Barta bounds for the 4dσ level of NaHe¹²⁺ at R = 2

An electron in ℝ³ has H = −½Δ − 11/r_A − 2/r_B in atomic units, with A and B fixed 2 apart. With ξ = (r_A+r_B)/2 and η = (r_B−r_A)/2, 4dσ is f(ξ)g(η), where f has one node and g has 2 nodes. We enclose its energy E without any integral.

Bounds are rounded outwards (lower ones down, upper ones up). Gaps come from the printed bounds.

For E = −(1/2)p², 2r_Ar_B(H−E) acts on fg as the sum of
X = −(ξ²−1)∂² − 2ξ∂ + p²(ξ²−1) − 26ξ and Y = −(1−η²)∂² + 2η∂ + p²(1−η²) − 18η.
X's second eigenvalue α and Y's third β grow with p and cancel at 4dσ, so α + β ≥ 0 at some p proves E ≥ −(1/2)p². Barta's inequality, applied between the nodes, keeps them within the ranges of Xf/f and Yg/g for trial functions with the right numbers of nodes. These ratios have poles unless Xf and Yg vanish at the nodes.

From below, take p = 3.15, t = (ξ−1)/(ξ+1) in [0,1), and f = (ξ+1)^(3.127) e^(−3.15ξ)h(t). Then Xf/f has the term (6.3×4.127 − 26)ξ ≥ 0.0001, and the rest is −22.8271 − 9.7781t − [t(1−t)²h″ + (1 − 8.346t − 5.254t²)h′]/h. Put h = (t−0.1185)exp(∫v dt) with v ≈ 0.3409, which makes Xf vanish at 0.1185. That makes the rest
−14.7292 − 0.5124t + 1.3417t² − 0.1162t³,
whose turning and end values are −14.7292 at t = 0, −14.7789 at 0.20 and −14.0161 at 1. Adding the ξ term's 0.0001, α ≥ −14.779.
Put g = (η−0.496)(η−0.913)exp(∫v dη) with v = ℓ + (η−0.496)(η−0.913)(−0.123), where ℓ ≈ 3.0181 + 0.0762η has the least degree that makes Yg vanish at 0.496 and 0.913. Then Yg/g = 9.9225 − 18η − 9.9225η² − (1−η²)(9.0256 + 1.2320η − 0.6665η² − 0.0614η³ + 0.0151η⁴) + 2η(2.9624 + 0.2495η − 0.123η²) − (−14.0184 − 12.7792η − 0.6512η² + 0.492η³), the last bracket coming from differentiating the factor (η−0.496)(η−0.913). That is
14.9153 − 0.5279η + 0.9197η² + 0.5554η³ − 0.6817η⁴ − 0.0614η⁵ + 0.0151η⁶,
whose turning and end values are 15.2024 at η = −1, 15.3963 at −0.74, 14.8467 at 0.25 and 15.1346 at 1. So β ≥ 14.846, α + β ≥ 0.067, and E ≥ −(1/2)(3.15)² ≥ −4.962. Here and below, coefficients are shown rounded, but each step and value uses the exact ones.

From above, take p = 3.11, and f = (ξ+1)^(3.18) e^(−3.11ξ)h(t). Then Xf/f has the term (6.22×4.18 − 26)ξ ≤ −0.0004, and the rest is −22.9596 − 10.1124t − [t(1−t)²h″ + (1 − 8.08t − 5.36t²)h′]/h. Put h = (t−0.12126)exp(∫v dt) with v ≈ 0.3129, which makes Xf vanish at 0.12126. That makes the rest
−15.0257 − 1.1465t + 1.2471t² − 0.0979t³,
whose turning and end values are −15.0257 at t = 0, −15.2996 at 0.49 and −15.0231 at 1. Adding the ξ term's −0.0004, α ≤ −15.023.
Put g = (η−0.4937)(η−0.9123)exp(∫v dη) with v = ℓ + (η−0.4937)(η−0.9123)(−0.0318), where ℓ ≈ 3.0310 + 0.0218η has the least degree that makes Yg vanish at 0.4937 and 0.9123. Then Yg/g = 9.6721 − 18η − 9.6721η² − (1−η²)(9.1666 + 0.3379η − 0.1874η² − 0.0042η³ + 0.0010η⁴) + 2η(3.0166 + 0.0665η − 0.0318η²) − (−14.3933 − 12.3124η − 0.1768η² + 0.1272η³)
= 14.8988 + 0.0078η − 0.0082η² + 0.1513η³ − 0.1884η⁴ − 0.0042η⁵ + 0.0010η⁶,
whose turning and end values are 14.5483 at η = −1, 14.9085 at 0.59 and 14.8580 at 1. So β ≤ 14.909, α + β ≤ −0.114, and E ≤ −(1/2)(3.11)² ≤ −4.836.

At p = 3.15, α's floor −14.779 becomes −20.86 with the node 0.1185 at 0.1085 and −15.87 with the node 0.1185 at 0.1285. At p = 3.15, β's floor 14.846 becomes 10.70 with the node 0.496 at 0.446, 3.27 with the node 0.496 at 0.546, −50.46 with the node 0.913 at 0.863, −192.63 with the node 0.913 at 0.963 and 14.49 without the coefficient −0.123. Without (ξ+1)^(3.127), Xf/f would fall like −19.7ξ and give no bound.

Tuning p, the nodes and the polynomials in the two exponents, of the listed degrees in t and η, gives these bounds on E. It starts from a fit to the finite-difference results below. The slack is how far the floors lie under α and β at the true p.
degrees | lower | upper | gap/(−E) | slack under α, β | time
1, 2 | −4.97 | −4.85 | 2.5% | 0.03, 0.2 | 0.1 s
1, 3 | −4.917 | −4.862 | 1.1% | 0.03, 0.06 | 0.1 s
2, 4 | −4.9016 | −4.8949 | 0.14% | 0.006, 0.02 | 0.1 s
2, 5 | −4.8990 | −4.8961 | 0.059% | 0.006, 0.005 | 0.1 s
3, 6 | −4.89707 | −4.89667 | 0.0082% | 4×10⁻⁵, 0.001 | 0.1 s
4, 8 | −4.8968561 | −4.8968490 | 0.00014% | 7×10⁻⁶, 2×10⁻⁵ | 0.2 s

Finite differences, uncertified, give E ≈ −4.89685 and α = −β ≈ −14.97, with f vanishing at t ≈ 0.121 and g vanishing at η ≈ 0.495 and 0.913.